Delsarte–Yudin and Cohn–Woo three-point bounds for 8 axes on ℝP³ with the Riesz repulsion 1/r⁵

N = 8 undirected axes in ℝ⁴ act as classical particles. Two at an angle θ have the distance r = sin θ. (As unit quaternions they are orientations of a rigid body, and θ is half the rotation angle.) The energy E sums 1/r⁵ over all 28 pairs, and E₀ is its minimum.

Bounds are rounded outwards (lower ones down, upper ones up). The percentages that pairs and triples leave or close come from the printed bounds.

With t = cos²θ, a pair has f(t) = 1/(1 − t)^(5/2). The zonal polynomials of ℝP³ are P₁ = (4t − 1)/3, P₂ = (16t² − 12t + 1)/5, P₃ = (64t³ − 80t² + 24t − 1)/7, P₄ = (256t⁴ − 448t³ + 240t² − 40t + 1)/9, … By the addition theorem, each structure factor S_k = 1 + (1/4) Σ_pairs P_k(t) is a sum of squares. For h = Σ c_k P_k,
E = 32 c₀ − 4 h(1) + Σ_pairs (f − h) + 4 Σ_(k≥1) c_k S_k,
so E₀ ≥ 32 c₀ − 4 h(1) if h ≤ f and c₁, c₂, … ≥ 0.

Where should h touch f? The uniform moments are ⟨t^j⟩ = 1/4, 1/8, … If S₁ to S_m vanished, a particle's 7 partners would have Σ t^j = 8⟨t^j⟩ − 1 = 1, 0, … up to j = m. Rule m, the Gauss or Radau quadrature for these sums, puts w partners at each root t of a polynomial. As f's derivatives are nonnegative, its Hermite interpolant there is an h ≤ f. Each has c_k ≥ 0, and proves E₀ ≥ 4 Σ w f. The last column is the rule's own 1 + Σ w P_(m+1)(t), which no real configuration can make negative. All entries are calculated from the unrounded t and w.
m | polynomial | t (w) | f(t) | lower bound | S_(m+1)
1 | 7t − 1 | 1/7 (7) | 1.470 | 41.16 | 0.46
At m = 2, the rule has a root outside (0, 1). Rule 1 has S₃ = 2.0, S₄ = 0.21, S₅ = 1.3, S₆ = 1.2, S₇ = 0.55, and nothing negative up to k = 12, so by duality those degrees add nothing.

The tangent at t = 0.15 is, to 4 decimals,
h = 1.5012 + 4.4154(t − 0.15)
= 0.8389 + 4.4154t
= 1.9428 + 3.3116 P₁.
Here f − h = (t − 0.15)² f⁽²⁾(ξ)/2 ≥ 0, h(1) = 5.2544 and E₀ ≥ 41.1.

Rule 1 needs equiangular axes with Σ_z (x·z)(z·y) = 2 x·y. Among the 6 triangles on a pair, positive minus negative products of cosines would number 0/√t = 0, so 3 would be positive. About one particle, each of its partners would see others at azimuthal cosines 0.274 (×3), −0.608 (×3), so (from the unrounded values) their structure factors on S² would start 0, 0, 0.97, 0.11, 2.55, 1.69, −0.73, first negative at k = 7.

For three distinct particles x, y, z let u = x·y, v = x·z, p = y·z − uv and q = (1 − u²)(1 − v²). The zonal polynomials of the azimuths about x become Q₀ = 1, Q₁ = p, Q₂ = (3p² − q)/2, Q₃ = (5p³ − 3pq)/2, Q₄ = (35p⁴ − 30p²q + 3q²)/8, Q₅ = (63p⁵ − 70p³q + 15pq²)/8, … Averaged over triples, for i, j of the parity of k, M_k[i, j] = 6⟨u^i v^j Q_k⟩ + ⟨u^(i+j) (1 − u²)^k⟩ is positive semidefinite, by the same addition theorem, and the Gram determinant requires q ≥ p². A semidefinite program adds this up to total degree D, and interval arithmetic verifies its bound.
D | moments | nearest shells t (w) with w > 0.06, uncertified | lower bound | seconds
8 | 14 | 0.14 (7) | no gain | 0.2
12 | 33 | 0.14 (7) | no gain | 0.2
16 | 63 | 8×10⁻⁵ (0.6), 0.03 (0.2), 0.16 (5.9), 0.19 (0.3) | 41.617 | 1.3
20 | 107 | 0.01 (0.7), 0.16 (6.3) | 41.622 | 12

The best of 1000 numerical descents has, numerically, 2 kinds of site (4 + 4). Its pairs lie at t = 0.066 (×6), 0.140 (×6), 0.158 (×12), 0.240 (×4), where f = 1.185, 1.458, 1.536, 1.983 (at the unrounded t). Its verified energy gives 41.622 ≤ E₀ ≤ 42.218. Pairs alone leave 2.5% of the upper bound. Triples close 0% of that at D = 8, 0% at D = 12, 43.2% at D = 16 and 43.7% at D = 20, leaving 1.4%.

At D = 16 the gain over pairs (uncertified) falls to 61% without M₁ and 78% without M₂. It stays above 95% without any one of q ≥ p², M₀, M₃, M₄ and M₅. These tests don't cover the other constraints. At D = 20, S₁ to S₃ are 0.0013, 0.50, 1.9 in the relaxed optimum and 0.028, 0.49, 1.9 in the trial. On the trial, the certificate's slack comes from M₂ (42%), penalized triangles (22%), M₁ (17%), M₇ (11%), M₃ (8%) and smaller terms (under 1%). No pair's slack can exceed the gap, so interval bounds on it show that a ground state has every r in [0.41, 0.44] or [0.64, 1].